Delsarte–Yudin and Cohn–Woo three-point bounds for 27 axes on ℝP⁶ with the Yukawa repulsion exp(−1.5r)/r

N = 27 undirected axes in ℝ⁷ act as classical particles. Two at an angle θ have the distance r = sin θ. The energy E sums exp(−1.5r)/r over all 351 pairs, and E₀ is its minimum.

Bounds are rounded outwards (lower ones down, upper ones up). The percentages that pairs and triples leave or close come from the printed bounds.

Write exp(−1.5r)/r as f(t), with t = cos²θ. The zonal polynomials of ℝP⁶ are P₁ = (7t − 1)/6, P₂ = (33t² − 18t + 1)/16, P₃ = (143t³ − 143t² + 33t − 1)/32, P₄ = (4199t⁴ − 6188t³ + 2730t² − 364t + 7)/384, … By the addition theorem, each structure factor S_k = 1 + (2/27) Σ_pairs P_k(t) is a sum of squares. For h = Σ c_k P_k,
E = 364.5 c₀ − 13.5 h(1) + Σ_pairs (f − h) + 13.5 Σ_(k≥1) c_k S_k,
so E₀ ≥ 364.5 c₀ − 13.5 h(1) if h ≤ f and c₁, c₂, … ≥ 0.

Where should h touch f? The uniform moments are ⟨t^j⟩ = 1/7, 1/21, … If S₁ to S_m vanished, a particle's 26 partners would have Σ t^j = 27⟨t^j⟩ − 1 = 20/7, 2/7, … up to j = m. Rule m, the Gauss or Radau quadrature for these sums, puts w partners at each root t of a polynomial. As f's derivatives are nonnegative, its Hermite interpolant there is an h ≤ f. Each has c_k ≥ 0, and proves E₀ ≥ 13.5 Σ w f. The last column is the rule's own 1 + Σ w P_(m+1)(t), which no real configuration can make negative. All entries are calculated from the unrounded t and w.
m | polynomial | t (w) | f(t) | lower bound | S_(m+1)
1 | 91t − 10 | 0.110 (26) | 0.2574 | 90.3604 | 0.058
At m = 2 the rule needs w = −2.6 at t = 0. Rule 1 has S₃ = 1.9, S₄ = 0.48, S₅ = 1.2, S₆ = 1.0, S₇ = 0.87, and nothing negative up to k = 12, so by duality those degrees add nothing.

The tangent at t = 0.11 is, to 6 decimals,
h = 0.257476 + 0.349342(t − 0.11)
= 0.219048 + 0.349342t
= 0.268954 + 0.299436 P₁.
Here f − h = (t − 0.11)² f⁽²⁾(ξ)/2 ≥ 0, h(1) = 0.56839 and E₀ ≥ 90.360.

Rule 1 needs equiangular axes with Σ_z (x·z)(z·y) = (27/7) x·y. Among the 25 triangles on a pair, positive minus negative products of cosines would number (13/7)/√t = 5.6023, so 15.301 would be positive, which isn't an integer. About one particle, each of its partners would see others at azimuthal cosines 0.249 (×15.301), −0.496 (×9.699), so (from the unrounded values) their structure factors on S⁵ would start 0, 0, 0.09, 0.05, 2.33, 1.67.

For three distinct particles x, y, z let u = x·y, v = x·z, p = y·z − uv and q = (1 − u²)(1 − v²). The zonal polynomials of the azimuths about x become Q₀ = 1, Q₁ = p, Q₂ = (6p² − q)/5, Q₃ = (8p³ − 3pq)/5, Q₄ = (80p⁴ − 48p²q + 3q²)/35, Q₅ = (24p⁵ − 20p³q + 3pq²)/7, … Averaged over triples, for i, j of the parity of k, M_k[i, j] = 25⟨u^i v^j Q_k⟩ + ⟨u^(i+j) (1 − u²)^k⟩ is positive semidefinite, by the same addition theorem, and the Gram determinant requires q ≥ p². A semidefinite program adds this up to total degree D, and interval arithmetic verifies its bound (D = 20 lost precision and is left out).
D | moments | nearest shells t (w) with w > 0.06, uncertified | lower bound | seconds
8 | 14 | 0.11 (26) | no gain | 0.1
12 | 33 | 0.11 (26) | no gain | 0.7
16 | 63 | 0.11 (26) | no gain | 1.5

The best of 1000 numerical descents has, numerically, the same distances around every particle. Its pairs lie at t = 0.090 (×135), 0.122 (×216), where f = 0.2507, 0.2619 (at the unrounded t). Its verified energy gives 90.3604 ≤ E₀ ≤ 90.4067. Random positions average 101.41, so the correlation energy (the amount that the upper bound saves) is 11.00. Pairs alone leave 0.42% of the correlation energy. Triples close 0% of that at D = 8, 0% at D = 12 and 0% at D = 16, leaving 0.42%.